Is the CCSD density matrix that of any state? Singlet NiCO, (6e, 6o)

The model geometry, chosen for the singlet, is linear, with these bond lengths in Å: Ni–C 1.64; C–O 1.17. H is the Coulomb Hamiltonian of 6 electrons in the 6 natural orbitals of a ¹A₁ CASSCF/def2-SVP solution, with 18 inner orbitals (10 a₁, 4 b₁, 4 b₂) kept full. This finite model is defined by its integrals in double precision, and its lower bounds say nothing about the continuum.

Orbitals (C2v labels; main atomic weights):
1 (a₂): Ni 3dδ
2 (a₁): σ on C; C 2s 59%, C 2p 32%
3 (a₁): σ on Ni; Ni 3d 52%, Ni 4s 47%
4 (a₁): σ on Ni; Ni 4s 43%, Ni 3d 42%
5 (b₁), 6 (b₂): π*(Ni–C, C–O); C 2p 60%, O 2p 18%, non-valence 17%

The determinant Φ with occupations |222000⟩ lies at −1619.0786 hartree. E is H's lowest singlet eigenvalue, in millihartree (mEh) from there, and −E will be called the correlation energy. Which positivity conditions do the CCSD moments break, and does that take the CCSD energy below E?

Energy bounds are rounded outwards (lower ones down, upper ones up), and the Hartree–Fock, MP2, CCSD and CCSD(T) energies towards E. The bounds' gaps, and the percentages that follow, come from the printed numbers.

⟨H⟩ is linear in the one- and two-electron density matrices (the moments), so its minimum under conditions that every state obeys is a lower bound, here certified in interval arithmetic. The minimizing moments are called the optimum. With annihilators a, occupations n = a†a and their total N, ⟨B†B⟩ ≥ 0 for any linear combination B of monomials aa (D), a†a† (Q) or a†a (G). For aaa (T1) or a†aa (T2), the three-electron terms cancel in ⟨B†B + BB†⟩ ≥ 0. The moments are spin-invariant, and obey the sum rules ⟨X(N − 6)⟩ = ⟨XS_z⟩ = 0 for X = 1 or a†a.

Full CI (55 ¹A₁ functions) gives a state Ψ with the leading weights |222000⟩ 0.787, |220200⟩ 0.199, |202020⟩ 0.0050, |202002⟩ 0.0050, |200220⟩ 0.0013, |200202⟩ 0.0013. Ψ proves E ≤ −94.302 and is numerically exact, so a lower bound's gap to that is its own slack. MP2, CCSD (iterated from the CISD amplitudes) and CCSD(T) are floating-point values for the same H, on the restricted Hartree–Fock solution that Φ relaxes to. Its HOMO–LUMO gap is 0.40 hartree. In mEh from Φ, it lies at −0.956, MP2 at −39.862, CCSD at −93.548 and CCSD(T) at −94.088.

The CCSD moments are symmetrized matrix elements between its left (Λ) and right states. They obey the sum rules and give its energy, but since the two states differ, squares need not be positive. Like the optima, they are uncertified. In this selection, n with no arrow counts both spins.
rounded mean of | Ψ | CCSD | DQG+T1+T2 | DQG
n₁ | 1.999 | 1.999 | 1.999 | 1.993
n₂ | 1.974 | 1.975 | 1.974 | 1.972
n₃ | 1.595 | 1.601 | 1.595 | 1.597
n₄ | 0.405 | 0.400 | 0.406 | 0.406
n₅, n₆ | 0.013 | 0.012 | 0.013 | 0.016
a†₄↑a†₄↓a₃↓a₃↑ | −0.401 | −0.399 | −0.401 | −0.398
a†₅↑a†₅↓a₂↓a₂↑ | −0.079 | −0.078 | −0.079 | −0.081
a†₄↑a†₄↓a₁↓a₁↑ | −0.020 | −0.021 | −0.020 | −0.027

An eigenvalue is the least value of a condition's mean square over B with coefficients of norm 1. For the CCSD moments:
condition | eigenvalue | its operator B
D | −0.00008 | 0.65 a₅↓a₅↑ + 0.65 a₆↓a₆↑ − 0.35 a₄↓a₄↑ − 0.18 a₃↓a₃↑ + 0.10 a₂↓a₂↑ + …
Q | −0.00004 | 0.58 a†₃↑a†₃↓ − 0.53 a†₂↑a†₃↓ + 0.53 a†₂↓a†₃↑ + 0.29 a†₄↑a†₄↓ + 0.13 a†₂↑a†₂↓ + …
G | −0.00003 | 0.51 a†₂↑a₄↑ + 0.51 a†₂↓a₄↓ − 0.44 a†₃↑a₄↑ − 0.44 a†₃↓a₄↓ − 0.22 a†₄↑a₃↑ + …
T1 | −0.00005 | 0.82 a₄↓a₄↑a₁↑ + 0.41 a₃↓a₃↑a₁↑ − 0.27 a₅↓a₅↑a₁↑ − 0.27 a₆↓a₆↑a₁↑ + 0.10 a₆↓a₅↑a₂↑ + …
T2 | −0.00096 | 0.55 a†₃↓a₄↓a₄↑ − 0.49 n₄↓a₃↑ − 0.49 n₄↑a₃↑ + 0.38 n₃↓a₃↑ − 0.10 n₁↑a₃↑ + …

CCSD violates Q, for example on orbitals 2 [σ on C] and 3, 4 [σ on Ni]. Take B₁ = a†₄↑a†₄↓, B₂ = a†₃↑a†₃↓ and B₃ = a†₂↑a†₃↓.
rounded mean of | Ψ | CCSD
B₁†B₁ = (1−n₄↑)(1−n₄↓) = 1 − n₄↑ − n₄↓ + n₄↑n₄↓ | 0.796943 | 0.799997
B₂†B₂ = (1−n₃↑)(1−n₃↓) = 1 − n₃↑ − n₃↓ + n₃↑n₃↓ | 0.202494 | 0.199410
B₃†B₃ = (1−n₂↑)(1−n₃↓) = 1 − n₂↑ − n₃↓ + n₂↑n₃↓ | 0.002858 | 0.000008
B₁†B₂ = a₄↓a₄↑a†₃↑a†₃↓ = a†₃↑a†₃↓a₄↓a₄↑ | −0.401031 | −0.399400
B₁†B₃ = a₄↓a₄↑a†₂↑a†₃↓ = a†₂↑a†₃↓a₄↓a₄↑ | 0.001026 | 0.000814
B₂†B₃ = −(1 − n₃↓)a†₂↑a₃↑ | −0.000427 | −0.000378
For B = B₁ + 2B₂ − 2B₃, the last column gives ⟨B†B⟩ = 0.799997 + 4×0.199410 + 4×0.000008 − 4×0.399400 − 4×0.000814 + 8×0.000378 = −0.000163, against 0.013539 in Ψ.

CCSD violates G, for example on orbitals 2 [σ on C], 3 [σ on Ni] and 5 [π*(Ni–C, C–O)]. Take B₁ = a†₅↓a₂↓, B₂ = a†₂↑a₅↑ and B₃ = a†₃↑a₅↑.
rounded mean of | Ψ | CCSD
B₁†B₁ = n₂↓(1−n₅↓) = n₂↓ − n₂↓n₅↓ | 0.986779 | 0.987460
B₂†B₂ = (1−n₂↑)n₅↑ = n₅↑ − n₂↑n₅↑ | 0.006477 | 0.006229
B₃†B₃ = (1−n₃↑)n₅↑ = n₅↑ − n₃↑n₅↑ | 0.001607 | 0.000005
B₁†B₂ = a†₂↓a₅↓a†₂↑a₅↑ = a†₂↑a†₂↓a₅↓a₅↑ | −0.078851 | −0.078376
B₁†B₃ = a†₂↓a₅↓a†₃↑a₅↑ = −a†₂↓a†₃↑a₅↓a₅↑ | −0.002739 | −0.001700
B₂†B₃ = −n₅↑a†₃↑a₂↑ | 0.000207 | 0.000147
For B = B₁ + 13B₂ − 16B₃, the last column gives ⟨B†B⟩ = 0.987460 + 169×0.006229 + 256×0.000005 − 26×0.078376 + 32×0.001700 − 416×0.000147 = −0.003087, against 0.444194 in Ψ.

CCSD violates T2, for example on orbitals 2 [σ on C] and 3, 4 [σ on Ni]. Take B₁ = a†₃↓a₄↓a₄↑, B₂ = n₂↑a₃↑ and B₃ = n₄↓a₃↑, with {B₁†, B₂} = 0 (braces are anticommutators).
rounded mean of | Ψ | CCSD
{B₁†, B₁} = (1−n₃↓)n₄↑n₄↓ + n₃↓(1−n₄↑)(1−n₄↓) = n₃↓ − n₃↓n₄↑ − n₃↓n₄↓ + n₄↑n₄↓ | 0.99871 | 0.99939
{B₂†, B₂} = n₂↑n₃↑ + n₂↑(1−n₃↑) | 0.98697 | 0.98747
{B₃†, B₃} = n₃↑n₄↓ + (1−n₃↑)n₄↓ | 0.20273 | 0.20000
{B₁†, B₃} = a†₄↓a₄↓a₃↑a†₄↑a†₄↓a₃↓ = −a†₄↑a†₄↓a₃↓a₃↑ | 0.40103 | 0.39940
{B₂†, B₃} = n₂↑n₃↑n₄↓ + n₂↑(1−n₃↑)n₄↓ = n₂↑n₄↓ | 0.20014 | 0.19994
For B = 2B₁ + B₂ − 5B₃, the last column gives ⟨B†B + BB†⟩ = 4×0.99939 + 0.98747 + 25×0.20000 − 20×0.39940 − 10×0.19994 = −0.00237, against 0.02806 in Ψ.

The lower bounds L are:
conditions | L | gap over −E | seconds
DQ | −270.049 | 186% | 0.08
DQG | −95.405 | 1.2% | 0.2
DQG+T1 | −94.802 | 0.53% | 0.3
DQG+T1+T2 | −94.315 | 0.014% | 0.9
Each comes with an identity ⟨H⟩ − L = a sum of squares, which holds for any moments that obey the sum rules. Split by condition, the certificates found give, in mEh:
certificate | moments | D | Q | G | T1 | T2 | rounding | ⟨H⟩ − L
DQ | Ψ | 122.594 | 53.152 | – | – | – | 0.001 | 175.747
DQ | CCSD | 122.467 | 54.034 | – | – | – | 0.000 | 176.501
DQG | Ψ | 0.120 | 0.407 | 0.575 | – | – | 0.001 | 1.103
DQG | CCSD | 0.562 | 0.465 | 0.829 | – | – | 0.001 | 1.857
DQG+T1 | Ψ | 0.014 | 0.034 | 0.175 | 0.277 | – | 0.000 | 0.500
DQG+T1 | CCSD | 0.388 | 0.096 | 0.462 | 0.308 | – | 0.000 | 1.254
DQG+T1+T2 | Ψ | 0.001 | 0.003 | 0.000 | 0.000 | 0.007 | 0.002 | 0.013
DQG+T1+T2 | CCSD | 0.214 | 0.026 | 0.009 | 0.000 | 0.517 | 0.001 | 0.767

CCSD is at least 0.754 mEh above E (about 0.80% of −E), although no state has its moments. CCSD(T) is at least 0.214 mEh above E (about 0.23% of −E). MP2 is at least 54.440 mEh above E (about 58% of −E).